Grand potential of free fermions on the dual bow-tie lattice with two types of bond at T = 1

The infinite dual bow-tie lattice has sites A, B and C in each cell (r₁,r₂). With a bare letter meaning cell 0, the bonds of type 1 are the translates of A–B, A–B(1,0), B–C and B–C(−1,0); those of type 2 are the translates of A–C(0,−1). Spinless fermions hop with the one-particle matrix h, whose elements are −2 on type 1 and −1 on type 2, with site energies −1 on A, C and 1 on B measured from the chemical potential. With Boltzmann's constant 1, bound W = −1/6 − T ln 2 − Ω, where Ω is the grand potential per site.

Bounds are rounded outwards (lower ones down, upper ones up), and the gaps between them come from the printed numbers. The factor by which the site weights grow is rounded up to a multiple of 1/2.

Over h's eigenvalues ε, Ω = ⟨ε⟩/2 − T⟨ln 2cosh(ε/2T)⟩. So W is the mean of g(x) = ln cosh((1/2)√x) over the spectrum of x = h². As a sum of T ln(1 + x/ν²) over Matsubara frequencies ν, g has derivatives of alternating sign. The absolute entries of h map the site weights (3, 4, 3) to (22, 28, 22), at most 15/2 times as much, so x ≤ 225/4.

Summing the squares in a row of hᵏ gives the diagonal of h²ᵏ.
At A and C, h²: 2×2² + 2×1² = 10; h⁴: 10² + 8² + 4×4² + 3×2² = 240; h⁶: 2×52² + 20² + 2×16² + 12² + 5×8² + 8×4² + 2×2² = 6920; h⁸: 240² + 224² + 2×148² + 2×144² + 2×78² + 40² + 4×32² + 4×24² + 4×16² + 7×8² + 4×4² = 214760.
At B, h²: 4×2² + 1² = 17; h⁴: 17² + 2×8² + 4×2² = 433; h⁶: 4×52² + 17² + 4×16² + 4×8² + 4×4² + 4×2² = 12465; h⁸: 433² + 2×280² + 4×78² + 2×64² + 8×24² + 4×8² + 4×4² = 381745.

For k = 0, 1, …, the moments mₖ = ⟨xᵏ⟩ begin 1, 37/3, 913/3, 26305/3, 811265/3, 26077057/3, 863270401/3, 29232693121/3. The means of (225/4 − x)xᵏ begin 527/12, 4673/12, 100205/12, 2673565/12, 78226397/12, 2414256221/12.

A Gauss, Radau or Lobatto rule replaces the spectrum by a few weighted nodes with the same moments up to order K, fixing none, one or both ends of x's range as nodes. The others are the roots of a polynomial that is orthogonal under the weight which vanishes at those ends. The rule integrates a Hermite interpolant of g, whose remainder has one sign, so rules with a node at 0 give lower bounds and the others upper bounds.
K = 1: Lobatto gives (527/675) g(0) + (148/675) g(225/4), so W ≥ 0.670.
   Gauss gives g(37/3), so W ≤ 1.093.
K = 2: Radau gives 0.5002 g(0) + 0.4998 g(913/37), so W ≥ 0.898.
   Radau gives 0.9268 g(4673/527) + 0.07315 g(225/4) ≈ 0.784 + 0.224, so W ≤ 1.008.
K = 3: Lobatto gives 0.4579 g(0) + 0.5217 g(21.44) + 0.02036 g(225/4) ≈ 0 + 0.851 + 0.062, so W ≥ 0.913.
   Gauss, from the roots of 685x² − 22567x + 69858, gives 0.6590 g(3.459) + 0.34098 g(29.486) ≈ 0.2514 + 0.6909, so W ≤ 0.943.
K = 4: Radau, from the roots of 34929x² − 1500085x + 12182980, gives 0.3539 g(0) + 0.39568 g(10.876) + 0.2504 g(32.07) ≈ 0 + 0.3925 + 0.5363, so W ≥ 0.9288.
   Radau, from the roots of x² − 30.374x + 79.188, gives 0.6227 g(2.880) + 0.3715 g(27.49) + 0.005806 g(225/4) ≈ 0.2015 + 0.7184 + 0.0178, so W ≤ 0.9377.
K = 5: Lobatto, from the roots of x² − 39.815x + 281.64, gives 0.32915 g(0) + 0.38533 g(9.199) + 0.28368 g(30.616) + 0.0018402 g(225/4) ≈ 0 + 0.3354 + 0.5893 + 0.0056, so W ≥ 0.9303.
   Gauss, from the roots of 3233993x³ − 174072685x² + 2287093028x − 3588088832, gives 0.5283 g(1.810) + 0.29186 g(18.049) + 0.17987 g(33.968) ≈ 0.1115 + 0.4218 + 0.4000, so W ≤ 0.9333.

Gaps are relative to the last row's midpoint, W ≈ 0.932, and some odd K are skipped.
K | W ≥ | W ≤ | gap/W
6 | 0.93181 | 0.93280 | 0.11%
7 | 0.93195 | 0.93228 | 0.035%
8 | 0.93210 | 0.93223 | 0.014%
10 | 0.932139 | 0.932154 | 0.0016%
12 | 0.9321438 | 0.9321456 | 0.00019%
13 | 0.93214405 | 0.93214467 | 6.7×10⁻⁵%
These rules and 20 exact moments took 0.1 s. The high-temperature series begins 37/24 − 913/576 + 5261/1728 − 394043/55296 ≈ −4.125, with growing terms. At K = 8, knowing only x ≤ 225/2 gives W ≤ 0.93225, and having no ceiling W ≤ 0.93228, which multiply the gap by 1.2 and 1.4.

Now reverse the hopping's sign on the bond B–C and its translates.
At A and C, h²: 2×2² + 2×1² = 10; h⁴: 10² + 4×4² + 3×2² = 176; h⁶: 2×36² + 20² + 12² + 8×4² + 2×2² = 3272.
At B, h²: 4×2² + 1² = 17; h⁴: 17² + 4×2² = 305; h⁶: 4×36² + 17² + 4×4² + 4×2² = 5553.
The moments become 1, 37/3, 219, 12097/3, 226049/3, 4275457/3, …, first differing at m₂. With the same K for both models, it takes K = 3 to prove that this lowers Ω, by W ≥ 0.994 against the old bound, W ≤ 0.943.